Free energy of a spin-3/2 Heisenberg cluster of five sites

Quantum spins a, b, c, d, e of size 3/2 have H = ΣJ S·S′ = a·b + b·c + b·d + b·e − (c·d + c·e). With ħ and Boltzmann's constant 1, bound F = −T ln Z at T = 3.

Bounds are rounded outwards (lower ones down, upper ones up), and the gaps between them come from the printed numbers.

There are 4⁵ = 1024 states. With X = S(S + 1) = 15/4, the means mₙ of Hⁿ over them are m₁ = 0, m₂ = ΣJ²XX′/3 = (4×(15/4)² + 2×(15/4)²)/3 = 225/8 and, with two triangles, bcd and bce, m₃ = (2/3)ΣΠ(JX) − ΣJ³XX′/6 = (2/3)(−2×3375/64) − (225/8)/6 = −75. Exact integer traces give the next ones as 72135/32, −962925/64, 9197955/32, −368669385/128.

Adding angular momenta, b·(a + c + d + e) ≥ −21/2 and −c·(d + e) ≥ −9/2, so H ≥ −15. Likewise b·(a + c + d + e) ≤ 9 and −c·(d + e) ≤ 6, so H ≤ 15.

Z/1024 is the mean over the spectrum of φ(x) = exp(−(1/3)x), whose derivatives alternate in sign. A Gauss, Radau or Lobatto rule replaces the spectrum by a few weighted nodes with the same first K moments. It fixes none, one or both of those two ends as nodes, and the others are the roots of an orthogonal polynomial. By Hermite's remainder it overestimates Z if it has a node at −15, and otherwise underestimates it.
K = 2: Radau gives (1/9) φ(−15) + (8/9) φ(15/8) ≈ 16.49 + 0.48, so F ≥ −29.289.
   Radau gives (8/9) φ(−15/8) + (1/9) φ(15) ≈ 1.6607 + 0.0007, so F ≤ −22.317.
K = 3: Lobatto gives (379/5168) φ(−15) + 0.8756 φ(8/21) + (251/4912) φ(15) ≈ 10.884 + 0.771 + 0.0003, so F ≥ −28.162.
   Gauss, from the roots of 24x² + 64x − 675, gives 0.3781 φ(−6.802) + 0.6219 φ(4.135) ≈ 3.650 + 0.157, so F ≤ −24.804.
K = 4: Radau, from the roots of 5020x² − 8172x − 100765, gives 0.03511 φ(−15) + 0.5109 φ(−3.740) + 0.4540 φ(5.368) ≈ 5.211 + 1.777 + 0.076, so F ≥ −26.660.
   Radau, from the roots of 7580x² + 41772x − 172765, gives 0.27085 φ(−8.2676) + 0.7104 φ(2.757) + 0.01872 φ(15) ≈ 4.262 + 0.283 + 0.0001, so F ≤ −25.336.
K = 5: Lobatto, from the roots of x² + 0.8358x − 21.01, gives 0.027544 φ(−15) + 0.4072 φ(−5.021) + 0.5568 φ(4.185) + 0.008500 φ(15) ≈ 4.088 + 2.171 + 0.138 + 6×10⁻⁵, so F ≥ −26.362.
   Gauss, from the roots of x³ + 5.4822x² − 65.531x − 79.186, gives 0.123493 φ(−10.8495) + 0.5712 φ(−1.124) + 0.3053 φ(6.492) ≈ 4.595 + 0.831 + 0.035, so F ≤ −25.887.
K = 6: Radau, from the roots of x³ − 0.85611x² − 55.213x + 48.041, gives 0.01896 φ(−15) + 0.2255 φ(−7.437) + 0.5565 φ(0.8703) + 0.1990 φ(7.423) ≈ 2.814 + 2.690 + 0.416 + 0.017, so F ≥ −26.139.
   Radau, from the roots of x³ + 8.822450x² − 47.12317x − 155.3184, gives 0.08997220 φ(−11.71343) + 0.493265 φ(−2.47233) + 0.4128 φ(5.363) + 0.003960 φ(15) ≈ 4.4648 + 1.1246 + 0.0691 + 3×10⁻⁵, so F ≤ −25.993.

Twenty traces took 0.4 s. Gaps are relative to −T ln 1024 − F, which is 5.29 at the last row's midpoint, and K = 11 is skipped.
K | F ≥ | F ≤ | gap
6 | −26.139 | −25.993 | 2.8%
7 | −26.107 | −26.068 | 0.74%
8 | −26.0887 | −26.0792 | 0.18%
9 | −26.0868 | −26.0849 | 0.036%
10 | −26.08589 | −26.08550 | 0.0074%
12 | −26.085773 | −26.085761 | 0.00023%
13 | −26.0857701 | −26.0857685 | 3.0×10⁻⁵%
For the lower bound at K = 6, the bond-by-bond floor −39/2 gives −26.293.

The susceptibility has χT = tr M²e^(−H/T)/Z, with M = ΣSᶻ. The same rules bound that trace, on the spectrum weighted by M², and it is divided by the opposite bound on Z. The mean of M² over all states is ΣX/3 = 25/4, that of M²H is (2/9)ΣJXX′ = 25/4, and higher powers of H give 6075/32, −1555/8, 1939425/128, −20846705/256. With K = 12:
T | F ≥ | F ≤ | χT ≥ | χT ≤
12 | −84.431 | −84.430 | 5.802 | 5.803
6 | −44.213 | −44.212 | 5.583 | 5.584
3 | −26.086 | −26.085 | 5.857 | 5.858
3/2 | −19.226 | −19.222 | 6.92 | 6.95
3/4 | −16.84 | −16.77 | 7.36 | 8.49